Casimir bounds for a Heisenberg magnet on a graph of nine sites and nine bonds

Site i has spin sᵢ and spin vector Sᵢ (ħ = 1). Enclose the lowest eigenvalue E₀ of
  (a) H = 3S₁·S₂ + S₁·S₃ + 3S₂·S₄ + 3S₃·S₅ + 3S₄·S₆ + 2S₅·S₆ + S₅·S₇ + S₆·S₈ + 3S₈·S₉, with spin 2 on sites 1, 5 and 8; 1 on sites 2, 3, 4 and 7; 3/2 on sites 6 and 9
  (b) H = 2S₁·S₂ + S₁·S₃ + S₂·S₄ + 4S₃·S₅ + 4S₄·S₆ + 2S₅·S₆ + 2S₅·S₇ + S₆·S₈ + 4S₈·S₉, with spin 1/2 on sites 1, 2, 3, 7, 8 and 9; 1 on sites 4, 5 and 6
  (c) H = 3S₁·S₂ + 2S₁·S₃ + 3S₂·S₄ + S₃·S₅ + S₄·S₆ + 2S₅·S₆ + S₅·S₇ + 2S₆·S₈ + 3S₈·S₉, with all spins 1/2

Bounds are rounded outwards (lower ones down, upper ones up). Percentages come from the rounded numbers as printed.

(a) Giving each term its own lowest eigenvalue, E₀ ≥ −129/2. Larger blocks can do better, and the addition of angular momenta solves some of them.

If the spins of two groups of sites add up to p ≥ q, the scalar product of their spin vectors is at least −q(p + 1). Allowing stars (a site with some of its neighbours), write H as the sum of the left sides in
  S₃·S₅ ≥ −1·3 = −3
  2S₄·S₆ ≥ −2·1·(5/2) = −5
  3S₈·S₉ ≥ −3·(3/2)·3 = −27/2
  3S₂·(S₁ + S₄) ≥ −3·1·4 = −12
  S₃·(S₁ + S₅) ≥ −1·5 = −5
  S₅·(S₃ + S₆ + S₇) ≥ −2·(9/2) = −9
  S₆·(S₄ + S₅ + S₈) ≥ −(3/2)·6 = −9
The shared terms add up: 1 + 1 + 1 = 3 for S₃·S₅; 2 + 1 = 3 for S₄·S₆; 1 + 1 = 2 for S₅·S₆. So E₀ ≥ −113/2 = −56.5.

For an upper bound, take the state with
  S₂ and S₁ + S₄ (spin 3) coupled to spin 2 up, with scalar product −4 and ⟨S₁ᶻ⟩ = 16/9, ⟨S₂ᶻ⟩ = −2/3, ⟨S₄ᶻ⟩ = 8/9
  S₅ and S₃ + S₆ + S₇ (spin 7/2) coupled to spin 3/2 down, with scalar product −9 and ⟨S₃ᶻ⟩ = ⟨S₇ᶻ⟩ = −27/35, ⟨S₅ᶻ⟩ = 6/5, ⟨S₆ᶻ⟩ = −81/70
  S₉ and S₈ coupled to spin 1/2 up, with scalar product −9/2 and ⟨S₈ᶻ⟩ = 1, ⟨S₉ᶻ⟩ = −1/2
In a group of sites at its largest spin p, Sᵢ acts as sᵢ/p times the group's spin, and an inner bond gives sᵢsⱼ. The moments follow from a rule: if spins p and q are coupled to total spin S with Sᶻ = S, the first has the mean z component [S(S+1) + p(p+1) − q(q+1)]/(2S + 2). A bond between separate factors of the state gives ⟨Sᵢᶻ⟩⟨Sⱼᶻ⟩. This gives ⟨H⟩ = 3·(−8/3) + (16/9)·(−27/35) + 3·(−4/3) + 3·(−18/7) + 3·(8/9)·(−81/70) + 2·(−27/7) − 18/7 − 81/70 + 3·(−9/2) = −1719/35 ≤ −49.1142.

Hence −56.5 ≤ E₀ ≤ −49.1142, a gap of 15% of the trial energy's depth below the spectrum's mean (at 0).

(b) Term by term, E₀ ≥ −101/4.

Allowing stars, write H as the sum of the left sides in
  S₁·S₂ ≥ −(1/2)·(3/2) = −3/4
  S₃·S₅ ≥ −(1/2)·2 = −1
  4S₄·S₆ ≥ −4·1·2 = −8
  3S₈·S₉ ≥ −3·(1/2)·(3/2) = −9/4
  S₂·(S₁ + S₄) ≥ −(1/2)·(5/2) = −5/4
  S₃·(S₁ + S₅) ≥ −5/4
  2S₅·(S₃ + S₆ + S₇) ≥ −2·1·3 = −6
  S₈·(S₆ + S₉) ≥ −5/4
Here 1 + 1 = 2 for S₁·S₂; 1 + 1 + 2 = 4 for S₃·S₅; 3 + 1 = 4 for S₈·S₉. So E₀ ≥ −87/4 = −21.75.

For an upper bound, take the state with
  S₅ and S₃ + S₇ (spin 1) coupled to spin 0, with scalar product −2
  the singlets S₁·S₂ = S₈·S₉ = −3/4, S₄·S₆ = −2
This gives ⟨H⟩ = 2·(−3/4) + 4·(−1) + 4·(−2) + 2·(−1) + 4·(−3/4) = −37/2 = −18.5.

Hence −21.75 ≤ E₀ ≤ −18.5, a gap of 18% of the trial energy's depth below the spectrum's mean (at 0). Numerically (uncertified) E₀ ≈ −19.5883, so the lower bound has 67% of the slack.

(c) Term by term, E₀ ≥ −27/2.

Allowing stars, write H as the sum of the left sides in
  2S₂·S₄ ≥ −2·(1/2)·(3/2) = −3/2
  2S₈·S₉ ≥ −3/2
  2S₁·(S₂ + S₃) ≥ −2·(1/2)·2 = −2
  S₂·(S₁ + S₄) ≥ −1
  S₅·(S₃ + S₆ + S₇) ≥ −5/4
  S₆·(S₄ + S₅ + S₈) ≥ −5/4
  S₈·(S₆ + S₉) ≥ −1
Here 2 + 1 = 3 for S₂·S₄, S₈·S₉, S₁·S₂; 1 + 1 = 2 for S₅·S₆, S₆·S₈. So E₀ ≥ −19/2 = −9.5.

For an upper bound, take a + 3b − c + d, where a = (1,2)(3,4)(5,6)(8,9), b = (1,3)(2,4)(5,6)(8,9), c = (1,3)(2,4)(5,9)(6,8), d = (1,2)(3,5)(4,6)(8,9) are products of singlets (↑↓ − ↓↑)/√2, with the free spin up. Between two of them, Sᵢ·Sⱼ is −3/4 or 3/4 times the overlap if their bonds link i to j in an odd or even number of steps, and otherwise 0. So
  ⟨a|H|a⟩ = (3/4)(−3 − 2 − 3) = −6
  ⟨a|b⟩ = 1/2, ⟨a|H|b⟩ = (3/8)(−3 − 2 − 3 − 2 − 3) = −39/8
  ⟨a|c⟩ = −1/4, ⟨a|H|c⟩ = (−3/16)(−3 − 2 − 3 − 2 − 2 − 3) = 45/16
  ⟨a|d⟩ = 1/2, ⟨a|H|d⟩ = (3/8)(−3 − 1 − 1 − 2 − 3) = −15/4
  ⟨b|H|b⟩ = (3/4)(−2 − 3 − 2 − 3) = −15/2
  ⟨b|c⟩ = −1/2, ⟨b|H|c⟩ = (−3/8)(−2 − 3 − 2 − 2 − 3) = 9/2
  ⟨b|d⟩ = 1/4, ⟨b|H|d⟩ = (3/16)(−3 − 2 − 3 − 1 − 1 − 2 − 3) = −45/16
  ⟨c|H|c⟩ = (3/4)(−2 − 3 − 2) = −21/4
  ⟨c|d⟩ = −1/8, ⟨c|H|d⟩ = (−3/32)(−3 − 2 − 3 − 1 − 1 − 2 − 2 − 3) = 51/32
  ⟨d|H|d⟩ = (3/4)(−3 − 1 − 1 − 3) = −6
and ⟨H⟩ = [−6 + 6·(−39/8) − 2·(45/16) + 2·(−15/4) + 9·(−15/2) − 6·(9/2) + 6·(−45/16) − 21/4 − 2·(51/32) − 6]/[1 + 6·(1/2) − 2·(−1/4) + 2·(1/2) + 9 − 6·(−1/2) + 6·(1/4) + 1 − 2·(−1/8) + 1] = −2787/340 ≤ −8.1970.

Hence −9.5 ≤ E₀ ≤ −8.1970, a gap of 16% of the trial energy's depth below the spectrum's mean (at 0). Numerically E₀ ≈ −8.4331, so the lower bound has 82% of the slack.